O(2) quantum rotors on the square bilayer

Each site of the infinite square bilayer (one layer directly above the other) has a unit vector n with 2 components, whose squared angular momentum L² has levels l². A site has 4 in-plane bonds and 1 interlayer bond.
H = ½ Σ L_i² − ¼ Σ_in-plane n_i·n_j − ½ Σ_interlayer n_i·n_j.
Bound the ground-state energy per site, e.

Bounds are rounded outwards (lower ones down, upper ones up). Gaps come from the printed bounds.

Write the coupling as −¾n·γn, where the matrix γ has 1/6 on in-plane bonds and 1/3 on interlayer bonds. Then −1 ≤ γ ≤ 1, and dropping L² gives e ≥ −3/4. Next give each bond the share |γ_ij| of its ends' kinetic energy. Its ground state is rotation invariant, and there it is |γ_ij| times the pendulum L² − (3/2) cos θ, with cos θ = n_i·n_j, which is tridiagonal on the zonal harmonics C_l, since cos θ C_l = ½(C_(l+1) + C_|l−1|). Its off-diagonal entries are negative, so putting any positive numbers in place of the C_l bounds it by the least ratio of a row's value to its C_l. Successive ratios C_l/C_(l−1) = 0.473, 0.162, 0.0838, 1, 1, … give at least −0.7098. The shares add up to ½ per site, so e ≥ −0.355.

Completing a square gives L_i² ≥ div F_i − F_i² for any tangent field F_i. For a matrix B = b(γ), let F_i be the part of (Bn)_i tangent to the sphere, and s = n_i·(Bn)_i. Then L_i² ≥ B_ii − s + s² − (Bn)_i², and s² − s ≥ −1/4. What is left of H is a quadratic form in unit vectors, which its extreme eigenvalue bounds, so
e ≥ ½ tr b − 1/8 − ½ max(b² + (3/2)γ),
with the trace taken per site and the maximum over −1 ≤ γ ≤ 1. Closed walks, with steps u = 1/6 and v = 1/3, give tr γ² = 4u² + v² = 2/9, tr γ⁴ = 36u⁴ + 24u²v² + v⁴ = 37/324 and tr γ⁶ = 400u⁶ + 540u⁴v² + 60u²v⁴ + v⁶ = 56/729, while tr γ = tr γ³ = tr γ⁵ = 0.
b = 1.023 − 0.733γ has tr b = 1.023 and b² + (3/2)γ = 1.046529 + 0.000282γ + 0.537289γ² ≤ 1.5841, so e ≥ −0.406.
b = 1.219 − 0.718γ − 0.372γ² has tr b ≈ 1.13633 and b² + (3/2)γ = 1.485961 − 0.250484γ − 0.391412γ² + 0.534192γ³ + 0.138384γ⁴ ≤ 1.5168, so e ≥ −0.316.
b = 1.228 − 0.61γ − 0.317γ² − 0.213γ³ has tr b ≈ 1.15756 and b² + (3/2)γ = 1.507984 + 0.00184γ − 0.406452γ² − 0.136388γ³ + 0.360349γ⁴ + 0.135042γ⁵ + 0.045369γ⁶ ≤ 1.508, so e ≥ −0.301.
The spherical model's b = √(1.5 − (3/2)γ) has tr b ≥ 1.1803 by Gauss quadrature, so e ≥ −0.285, which is the spin-wave energy less 1/8.

From above, independent rotors with |ψ|² = exp(κ cos θ) have ⟨cos θ⟩ = m(κ) = I₁(κ)/I₀(κ) and energy (1/8)κm − ¾m². At κ = 2.4, m = 0.7537 and e ≤ −0.199. If |ψ|² is the distribution of the directions of correlated Gaussian vectors, the bound is only −0.103.

The table collects the lower bounds, by the degree of b. Gaps to −0.199 are relative to the best trial state's |e|, 0.199.
method | e ≥ | gap | seconds
single bonds | −0.355 | 78% | –
degree 1 | −0.406 | 104% | 0.002
degree 2 | −0.316 | 59% | 0.003
degree 3 | −0.301 | 51% | 0.006
degree 5 | −0.290 | 46% | 0.01
degree 8 | −0.287 | 44% | 0.06
square root | −0.285 | 43% | 0.09
So −0.285 ≤ e ≤ −0.199. Second-order perturbation theory gives −(2 × 1/16 + 1/2 × 1/4)/2 ≈ −0.125, above a trial state. Spin waves give −3/4 + 1/2 × 1.180 ≈ −0.16, above a trial state.

With N components, the coupling scaled as N(N − 1), and the better lower bound's gap relative to the size of the upper bound:
N | factor | e ≥ (bonds) | e ≥ (square root) | e ≤ | state | gap
3 | 3 | −1.018 | −0.706 | −0.527 | product | 34%
5 | 10 | −3.27 | −2.04 | −1.57 | product | 30%
9 | 36 | −11.48 | −6.68 | −5.41 | Gaussian | 23%
16 | 120 | −37.77 | −21.16 | −18.82 | Gaussian | 12%
32 | 496 | −154.89 | −84.68 | −79.87 | Gaussian | 6.0%